The monomer–dimer gas on the bilayer triangular lattice with two types of bond

The infinite bilayer triangular lattice has sites A and B in each cell (r₁,r₂). With a bare letter meaning cell 0, the bonds of type 1 are the translates of A–A(1,0), A–A(0,1), A–B, B–B(1,0) and B–B(0,1); those of type 2 are the translates of A–A(1,−1) and B–B(1,−1). Dimers cover bonds, no two sharing a site, with activity 3z on type 1 and z on type 2, where z = 2. Bound the pressure p = lim (ln Z)/N per site.

Bounds are rounded outwards (lower ones down, upper ones up), and the gaps between them come from the printed numbers.

By Heilmann–Lieb the matching polynomial's roots are real, with squares x ≤ 4×16 = 64, as a path continues along bonds of total weight at most 16. So p is the mean of g(x) = ½ ln(1 + 2x), whose derivatives alternate in sign. By Godsil, ⟨xᵏ⟩ counts closed walks of length 2k on the tree of self-avoiding paths, each outward step weighted by its activity over z.

From any site, the paths of 1, 2, … steps weigh 17, 242, 3344, 44840, 596996, and the closed walks of 2, 4, … steps 17, 17² + 5×3×14 + 2×16 = 531, 17³ + 2×17×242 + 5×3×14² + 2×16² + 3344 = 19937, then 818887 and 35469957.
With four rings of 3 bonds per cell, of total weight 36, the mean first departs from that on the tree of all non-reversing paths at k = 3: 20045 − 6×36/2 = 19937.

For k = 0, 1, …, the moments mₖ = ⟨xᵏ⟩ begin 1, 17, 531, 19937, 818887, 35469957, 1591144845, 73167471261. The means of (64 − x)xᵏ begin 47, 557, 14047, 457081, 16938811, 678932403.

A Gauss, Radau or Lobatto rule replaces the spectrum by a few weighted nodes with the same moments up to order K, fixing none, one or both ends of x's range as nodes. The others are the roots of a polynomial that is orthogonal under the weight which vanishes at those ends. The rule integrates a Hermite interpolant of g, whose remainder has one sign, so rules with a node at 0 give lower bounds and the others upper bounds.
K = 1: Lobatto gives (47/64) g(0) + (17/64) g(64), so p ≥ 0.645.
   Gauss gives g(17), so p ≤ 1.778.
K = 2: Radau gives (242/531) g(0) + (289/531) g(531/17), so p ≥ 1.129.
   Radau gives 0.901265 g(557/47) + (242/2451) g(64) ≈ 1.44513 + 0.23992, so p ≤ 1.686.
K = 3: Lobatto gives 0.3893 g(0) + 0.5695 g(25.22) + 0.04121 g(64) ≈ 0 + 1.122 + 0.100, so p ≥ 1.222.
   Gauss, from the roots of 121x² − 5455x + 28484, gives 0.6678 g(6.028) + 0.3322 g(39.06) ≈ 0.858 + 0.726, so p ≤ 1.584.
K = 4: Radau, from the roots of 14242x² − 833633x + 9336257, gives 0.2921 g(0) + 0.48509 g(15.089) + 0.22282 g(43.444) ≈ 0 + 0.83429 + 0.49868, so p ≥ 1.332.
   Radau, from the roots of 87490x² − 3414657x + 14318977, gives 0.6032 g(4.778) + 0.3791 g(34.25) + 0.01769 g(64) ≈ 0.711 + 0.804 + 0.043, so p ≤ 1.558.
K = 5: Lobatto, from the roots of x² − 52.628x + 506.61, gives 0.2635 g(0) + 0.4623 g(12.68) + 0.26656 g(39.945) + 0.007645 g(64) ≈ 0 + 0.7563 + 0.5855 + 0.0186, so p ≥ 1.360.
   Gauss, from the roots of 1363499x³ − 98180430x² + 1722009249x − 4324428466, gives 0.4824 g(3.004) + 0.3582 g(22.90) + 0.1594 g(46.11) ≈ 0.470 + 0.689 + 0.361, so p ≤ 1.520.

Gaps are relative to the last row's midpoint, p ≈ 1.46, and K = 9 is skipped.
K | p ≥ | p ≤ | gap/p
6 | 1.400 | 1.510 | 7.5%
7 | 1.411 | 1.492 | 5.5%
8 | 1.428 | 1.486 | 4.0%
10 | 1.441 | 1.474 | 2.3%
These rules and 10 exact moments took 1 s. The Mayer series begins 17 − 531 + 79748/3 − 1637774 ≈ −1.612×10⁶, with growing terms. Over a range of z, K = 8 gives:
z | p ≥ | p ≤
1/2 | 0.9021 | 0.9120
1 | 1.158 | 1.186
2 | 1.428 | 1.486
4 | 1.707 | 1.806
8 | 1.990 | 2.138
20 | 2.368 | 2.587

The covered share of the sites is ρ = ⟨zx/(1 + zx)⟩. Its derivatives in x alternate too, and the rules without the top node are Padé approximants. These are the first few.
ρ ≤ 17z/(1 + 17z) ≤ 0.9715
ρ ≥ 289z/(17 + 531z) ≥ 0.5356
ρ ≤ (2057z + 28484z²)/(121 + 5455z + 28484z²) ≤ 0.9447
ρ ≥ (242114z + 6609259z²)/(14242 + 833633z + 9336257z²) ≥ 0.6898
K = 10 gives 0.816 ≤ ρ ≤ 0.886. The Bethe approximation, which ignores rings, gives p ≈ 1.4586, and that is not excluded by the bounds.